Squares of differential operators for a quartic dispersion

(a) On the line, with p = −i d/dx, let H = p⁴ + (1/2)px²p + x⁴. Enclose E₀, the infimum of ⟨H⟩.
(b) As in (a), with H = p⁴ + px²p + x⁴.
(c) As in (a), with H = p⁴ + 4px²p + x⁴.

Bounds are rounded outwards (lower ones down, upper ones up). Gaps and percentages come from the rounded numbers as printed.

(a) H is real, so take ψ real. Products are reduced by parts: ∫fψψ′ = −½∫f′ψ², ∫fψ′ψ″ = −½∫f′ψ′² and ∫fψψ″ = ∫(½f″ψ² − fψ′²).

The squares
  ‖ψ″ − (1/4)x²ψ + (1/2)ψ‖² = ⟨p⁴ + (1/2)px²p − p² + (1/16)x⁴ − (1/4)x² − 1/4⟩
  (15/16)‖x²ψ − (2/5)ψ‖² = ⟨(15/16)x⁴ − (3/4)x² + 3/20⟩
  ‖ψ′ + xψ‖² = ⟨p² + x² − 1⟩
add up to ⟨H − 11/10⟩, so E₀ ≥ 11/10 = 1.1.

Mixing xψ′ into the squares does better:
  ‖ψ″ + x²ψ + (79/50)xψ′ + (79/100)ψ‖² = ⟨p⁴ + (1241/2500)px²p − (79/25)p² + x⁴ − (79/25)x² + 13759/10000⟩
  (9/2500)‖xψ′ + (1/2)ψ‖² = ⟨(9/2500)px²p − 9/10000⟩
  (79/25)‖ψ′ + xψ‖² = ⟨(79/25)p² + (79/25)x² − 79/25⟩
These add up to ⟨H − 357/200⟩, so E₀ ≥ 357/200 = 1.785.

The state e^(−x²/2) has ⟨p⁴⟩ = 3/4, ⟨px²p⟩ = 3/4 and ⟨x⁴⟩ = 3/4, so E₀ ≤ 3/4 + 3/8 + 3/4 = 15/8 = 1.875.

The state (1 + 3x²/8)e^(−3x²/4) has ⟨p⁴⟩ = 945/1328, ⟨px²p⟩ = 273/332 and ⟨x⁴⟩ = 179/249, so E₀ ≤ 945/1328 + 273/664 + 179/249 = 7337/3984 < 1.842.

So 1.785 ≤ E₀ ≤ 1.842, a gap of 3.6% of the height above the least value of H's Weyl symbol (1.57). Numerically (uncertified) E₀ ≈ 1.8223. On the same scale the lower bounds 1.100 and 1.785 miss it by 46% and 2.4%, and the upper bounds 1.875 and 1.842 by 3.4% and 1.3%.

(b) The squares
  ‖ψ″ − (1/2)x²ψ + (3/4)ψ‖² = ⟨p⁴ + px²p − (3/2)p² + (1/4)x⁴ − (3/4)x² − 7/16⟩
  (3/4)‖x²ψ − (1/2)ψ‖² = ⟨(3/4)x⁴ − (3/4)x² + 3/16⟩
  (3/2)‖ψ′ + xψ‖² = ⟨(3/2)p² + (3/2)x² − 3/2⟩
add up to ⟨H − 7/4⟩, so E₀ ≥ 7/4 = 1.75.

The state e^(−x²/2) has ⟨p⁴⟩ = 3/4, ⟨px²p⟩ = 3/4 and ⟨x⁴⟩ = 3/4, so E₀ ≤ 3/4 + 3/4 + 3/4 = 9/4 = 2.25.

So 1.75 ≤ E₀ ≤ 2.25, a gap of 29% of the height above the least value of H's Weyl symbol (1.73). Numerically (uncertified) E₀ ≈ 2.228. On the same scale the lower bound misses it by 28%, and the upper by 1.3%.

(c) The squares
  ‖ψ″ − x²ψ + ψ‖² = ⟨p⁴ + 2px²p − 2p² + x⁴ − 2x² − 1⟩
  2‖xψ′‖² = ⟨2px²p⟩
  2‖ψ′ + xψ‖² = ⟨2p² + 2x² − 2⟩
add up to ⟨H − 3⟩, so E₀ ≥ 3.

Mixing xψ′ into the squares does better:
  ‖ψ″ + x²ψ + (61/25)xψ′ + (61/50)ψ‖² = ⟨p⁴ + (2471/625)px²p − (122/25)p² + x⁴ − (122/25)x² + 1279/2500⟩
  (29/625)‖xψ′ + (1/2)ψ‖² = ⟨(29/625)px²p − 29/2500⟩
  (122/25)‖ψ′ + xψ‖² = ⟨(122/25)p² + (122/25)x² − 122/25⟩
These add up to ⟨H − 219/50⟩, so E₀ ≥ 219/50 = 4.38.

The state e^(−x²/2) has ⟨p⁴⟩ = 3/4, ⟨px²p⟩ = 3/4 and ⟨x⁴⟩ = 3/4, so E₀ ≤ 3/4 + 3 + 3/4 = 9/2 = 4.5.

So 4.380 ≤ E₀ ≤ 4.500, a gap of 4.9% of the height above the least value of H's Weyl symbol (2.44). Numerically (uncertified) E₀ ≈ 4.4393. On the same scale the lower bounds 3.000 and 4.380 miss it by 59% and 2.4%, and the upper by 2.5%.